⁴⁸Cr in the s1/2–d3/2–f7/2 shell model with pairing and quadrupole forces

⁴⁸Cr is modelled as ten protons and ten neutrons outside an inert ²⁸Si core, in the finite basis of the orbits 1s1/2, 0d3/2 and 0f7/2 at ε = 0, 1.3 and 3.6 MeV. They interact only through isovector pairing of time-reversed states, with G = 0.6 MeV (so that a J = 0 pair in one orbit gains (j + ½)G), and the force −0.25 MeV·(r₁r₂/b²)² P₂(cos θ₁₂) between distinct nucleons, for oscillator orbitals of length b. Bound the ground-state energy E, the lowest of 85,323 levels.

Bounds are rounded outwards (lower ones down, upper ones up). Gaps come from the printed numbers.

Some diagonal elements of the interaction V, in MeV:
d3/2–d3/2, J = 0…3: −1.81, −0.12, 0.37, −0.12
d3/2–f7/2, J = 2…5: −0.56, 0.19, 0.49, −0.26 (T = 0) and −0.56, 0.19, 0.49, −0.26 (T = 1)
f7/2–f7/2, J = 0…7: −3.61, −0.98, −0.56, −0.06, 0.40, 0.63, 0.40, −0.56
Between J = 0 pairs in s1/2, d3/2, f7/2, V ≈ [−0.60, −1.56, −1.20; −1.56, −1.81, −1.70; −1.20, −1.70, −3.61].

Average over all determinants of protons (s1/2)² (d3/2)⁴ (f7/2)⁴, neutrons (s1/2)² (d3/2)⁴ (f7/2)⁴. Pair counts times means of the unrounded V, isospin 0 then 1, are 3·0 + 3·(−0.6000) for s1/2–s1/2, 8·(−0.2500) + 24·0.2500 for s1/2–d3/2, 10·(−0.1225) + 18·0.0042 for d3/2–d3/2 and 9·(−0.1339) + 19·0.0865 for f7/2–f7/2, with a mean of 0 for the other 96 pairs. With Σε = 39.2, this centroid gives E ≤ 40.69.

H is the sum over 190 pairs of V + (ε₁ + ε₂)/19, whose lowest eigenvalues, with their (J, T), are at least −5.096 (0⁺, 1), −0.981 (1⁺, 0), −0.915 (0⁺, 1), −0.597 (1⁺, 0), −0.305 (2⁻, 0), −0.305 (2⁻, 1), −0.284 (3⁻, 0) and −0.284 (3⁻, 1). So E ≥ 190·(−5.096) ≥ −968.24. By Yang's bound one pair state holds at most 20·10/(2·28) = 25/7 pairs, so filling the multiplets gives E ≥ (75/7)·(−5.096) + (75/7)·(−0.981) + (75/7)·(−0.915) + (75/7)·(−0.597) + (125/7)·(−0.305) + (375/7)·(−0.305) + 25·(−0.284) + (355/7)·(−0.284) ≥ −124.60.

Minimizing ⟨H⟩ over two-body density matrices that obey necessary conditions gives a lower bound. Coupled to good angular momentum, the matrix has 47 entries. D, Q and G require ⟨O†O⟩ ≥ 0 for O = aa, a†a† and a†a, and T1 and T2 require ⟨O†O + OO†⟩ ≥ 0 for a†a†a† and a†a†a, in blocks labelled by the rank, parity and isospin of O. Where a row's optimum clearly violates a block not yet imposed, one is named.
conditions | blocks, largest size | E ≥ | gap | violated eigenvalue | time
D | 18, 4 | −968.11 | 6511% | G(1⁺, 0): −13 | 20 ms
DQ | 36, 4 | −101.21 | 830% | G(1⁺, 0): −2.0 | 40 ms
DG | 42, 5 | 6.72 | 123% | Q(5⁺, 0): −0.20 | 50 ms
DQG | 60, 5 | 19.48 | 39% | T2(3/2⁻, 1/2): −0.13 | 50 ms
+T1 | 93, 13 | 19.48 | 39% | T2(3/2⁻, 1/2): −0.13 | 0.1 s
+T2 | 132, 38 | 23.71 | 11% | – | 0.6 s
From above, Hartree–Fock (0.2 s) gives 33.85 and diagonalization in the better parity sector (42,715 states, 9.5 s) gives 25.43. So 23.71 ≤ E ≤ 25.43 MeV, with the lower bound from the +T2 row, whose own certificate isn't printed. Gaps to that upper bound are shares of 15.26 MeV, the trial state's gain below the centroid.

In the trial state, the DQG certificate's squares make up its gap of 5.95 MeV (Q 61%, G 39%). Of its 24 G blocks, these matter most. Listed, from unrounded values, are the lowest eigenvalue at the DQ optimum, the MeV lost if the block is dropped, its squares' value in the trial state, and the main transitions in its leading square.
block | eigenvalue | loss | value | transitions
(0⁺, 1) | 0.65 | 7.2 | 0.10 | 79% f7/2→f7/2, 13% d3/2→d3/2, 8% s1/2→s1/2
(1⁺, 0) | −2.02 | 4.7 | 0.05 | 40% f7/2→f7/2, 32% d3/2→s1/2, 18% s1/2→d3/2
(3⁺, 0) | −2.02 | 3.6 | 0.21 | 95% f7/2→f7/2, 5% d3/2→d3/2
(5⁺, 0) | −2.02 | 1.7 | 0.19 | 100% f7/2→f7/2
(4⁻, 0) | −1.66 | 1.0 | 0.22 | 58% f7/2→s1/2, 17% f7/2→d3/2, 17% s1/2→f7/2
(1⁺, 1) | −0.45 | 0.87 | 0.98 | 100% f7/2→f7/2
(7⁺, 0) | −2.02 | 0.80 | 0.10 | 100% f7/2→f7/2
(5⁻, 0) | −1.66 | 0.80 | 0.19 | 67% f7/2→d3/2, 33% d3/2→f7/2

The orbits' occupations (uncertified), and the number of pairs in the fullest J = 0 isotriplet, with I the total spin:
optimum | s1/2 | d3/2 | f7/2 | pairs | ⟨I²⟩
DQ | 3.22 | 6.17 | 10.61 | 29.21 | −553.8
DQG | 3.49 | 6.30 | 10.21 | 4.83 | 0.3
+T1 | 3.49 | 6.30 | 10.21 | 4.83 | 0.3
+T2 | 3.47 | 6.36 | 10.18 | 4.41 | 2.2
Hartree–Fock | 4.00 | 8.00 | 8.00 | 3.00 | 24.0
diagonalization | 3.74 | 6.98 | 9.28 | 4.35 | 0

With ⟨H⟩ ≤ 25.43 added, the last rung proves that the lowest state has, on average, 2.58 to 4.00 nucleons in s1/2, 4.90 to 7.72 in d3/2 and 8.44 to 11.62 in f7/2. So d3/2 holds at least 0.28 fewer than the 8 of simple filling.